Exactly solvable pieces for the spin-1/2 Heisenberg model on the J₁–J₂ kagome lattice, J = (1, −2/3)

Spins 1/2 sit on the infinite J₁–J₂ kagome lattice. Its 2D cell has three sites (A1 to A3), and A2(1,−1) is A2 shifted by (1,−1) cells. Each cell's twelve bonds form two symmetry classes:
class 1, J₁ = 1: A1–A2, A1–A2(1,−1), A1–A3, A1–A3(0,−1), A2–A3, A2–A3(−1,0) (first neighbours, making a connected net)
class 2, J₂ = −2/3: A1–A2(1,0), A1–A2(0,−1), A1–A3(−1,0), A1–A3(1,−1), A2–A3(0,−1), A2–A3(−1,1) (second neighbours, making separate nets)
H = Σ J Sᵢ·Sⱼ counts each bond once, with ħ = 1. Bound the ground-state energy per site, e.

Decimal bounds are rounded outwards (lower ones down, upper ones up). Gaps and percentages come from the printed numbers.

Let cₖ be the mean of ⟨S·S⟩ over class k. The classes have 2 and 2 bonds per site, so e = 2c₁ − (4/3)c₂. An operator inequality on a small piece, averaged over its symmetry copies, constrains c₁ and c₂ in any state. Minimizing e under such constraints gives a lower bound. A piece's sites are numbered as listed, and a sum of spins shares its letter with its quantum number.

Single bonds allow −3/4 ≤ c₁, c₂ ≤ 1/4, so e ≥ −11/6, with the optimum c = (−3/4, 1/4).

Stars.
(a) On the four-arm star {A1, A2, A3, A3(0,−1), A2(1,−1)}, K = S₂+S₃+S₄+S₅ and T = S₁+K give S₁·K = (1/2)T(T+1) − (1/2)K(K+1) − 3/8, with minimum −3/2 at (K, T) = (2, 3/2) (next −1 at (1, 1/2), then 0 at (0, 1/2)). Its four bonds of class 1 give 4c₁ ≥ −3/2, which the last optimum's −3 violates.
By c₂ ≤ 1/4 and (a), e = (4/3)(−c₂) + (1/2)(4c₁) ≥ −1/3 − 3/4 = −13/12, now at c = (−3/8, 1/4).

Simplices.
(b) On the triangle {A1, A2, A3}, T = S₁+S₂+S₃ gives S₁·S₂ + S₁·S₃ + S₂·S₃ = (1/2)T(T+1) − 9/8, with minimum −3/4 at T = 1/2 (next 3/4 at 3/2). Its three bonds of class 1 give 3c₁ ≥ −3/4, which the last optimum's −9/8 violates.
By c₂ ≤ 1/4 and (b), e = (4/3)(−c₂) + (2/3)(3c₁) ≥ −1/3 − 1/2 = −5/6, now at c = (−1/4, 1/4).

Complete multipartite pieces.
(c) On the square pyramid {A1, A2, A2(1,−1), A3, A3(0,−1)}, K = S₂+S₃, L = S₄+S₅ and T = S₁+K+L give S₁·K + S₁·L + K·L = (1/2)T(T+1) − (1/2)L(L+1) − (1/2)K(K+1) − 3/8, with minimum −2 at (K, L, T) = (1, 1, 1/2) (next −1 at (0, 1, 1/2)), up to swapping like groups of sites. Its bonds 1–2, 1–3, 1–4, 1–5, 2–4, 3–5 (class 1) and 2–5, 3–4 (class 2) give 6c₁ + 2c₂ ≥ −2, which the last optimum's −1 satisfies.
They gain nothing, as c = (−1/4, 1/4) still satisfies all 3 inequalities kept for these pieces. The others are 4c₁ + 2c₂ ≥ −5/2, from equal weights on the complete bipartite graph of 2 + 3 sites {A1, A2, A3, A3(−1,0), A3(0,−1)}; and 4c₁ + 4c₂ ≥ −2, from equal weights on the square pyramid {A1, A2, A2(0,−1), A3(−1,0), A3(0,−1)}.

Pieces with weighted inner bonds gain nothing, as c = (−1/4, 1/4) still satisfies all 50 inequalities kept for these pieces, which aren't listed here.

Trial states give upper bounds.
Point the spins in a plane, with A1 at 0°, A2 at 120°, A3 at 240°, and turn them by 240° and 120° per cell along the two axes. Then c₁ = (1/4)cos 120° and c₂ = (1/4)cos 0°, so e ≤ −7/12 < −0.5833.
Put A3 down and A1 and A2 up, reversing with each step along the second axis. Then 4 of 6 and 2 of 6 bonds are antiparallel, so c = (−1/12, 1/12) and e ≤ −5/18 < −0.2777.
On each antiparallel bond of class 1, with i up and j down, now apply exp(−2iθ SˣᵢSʸⱼ), and write s = sin θ, u = cos θ. These gates commute, and a partner of spin S shortens a site's mean spin by u^(2S). Summing 2S over a site's partners gives m = 2 (A1) and 3 (A2, A3). With g = uᵐ⁻¹, a gated bond's ⟨S·S⟩ is multiplied by gᵢgⱼ + s(gᵢ + gⱼ), and any other's by u^(2S) for each partner that its ends don't share:
  c₁ = −(1/12)u⁴ − (1/12)su − (1/4)su²
  c₂ = (1/12)u³ + (1/24)u⁴ − (1/12)u⁵ + (1/24)u⁶
At s = 0.42, c ≈ (−0.1748, 0.0625) and e ≤ −0.4329.

Each row keeps the pieces above it, except in the last column. Gaps run from the exact fractions above to the −7/12 of the coplanar state, relative to its magnitude.
pieces added | inequalities kept for these pieces (the strongest for each left side) | e ≥ | gap | e ≥ from these and single bonds
single bonds | 4 | −1.8334 | 214% | −1.8334
stars | 7 | −1.0834 | 86% | −1.0834
simplices | 3 | −0.8334 | 43% | −0.8334
complete multipartite pieces | 3 | −0.8334 | 43% | −1.1667
pieces with weighted inner bonds | 50 | −0.8334 | 43% | −0.8334
The last column also rests on:
  6c₁ ≥ −3/2, from weights 1 (1–2, 1–3, 1–4, 1–5, 2–3, 4–5) on the bow tie {A1, A2, A3, A3(0,−1), A2(1,−1)}
  for complete multipartite pieces, e = 2(−c₂) + (1/3)(6c₁ + 2c₂) ≥ −1/2 − 2/3 = −7/6
  for pieces with weighted inner bonds, e = (4/3)(−c₂) + (1/3)(6c₁) ≥ −1/3 − 1/2 = −5/6
Of the inequalities kept in all rows together, 57 aren't printed above, as no bound in the table needs them.

So −0.8334 ≤ e ≤ −0.5833. The coplanar state, with c = (−1/8, 1/4), leaves slack 0 in c₂ ≤ 1/4 and 3/8 in (b). Multiplied by 4/3 and 2/3, that is 0% and 100% of the gap of 1/4. With e ≤ −7/12, single bonds and the lettered inequalities force −0.250 ≤ c₁ ≤ −0.125; c₂ ≥ 0.062.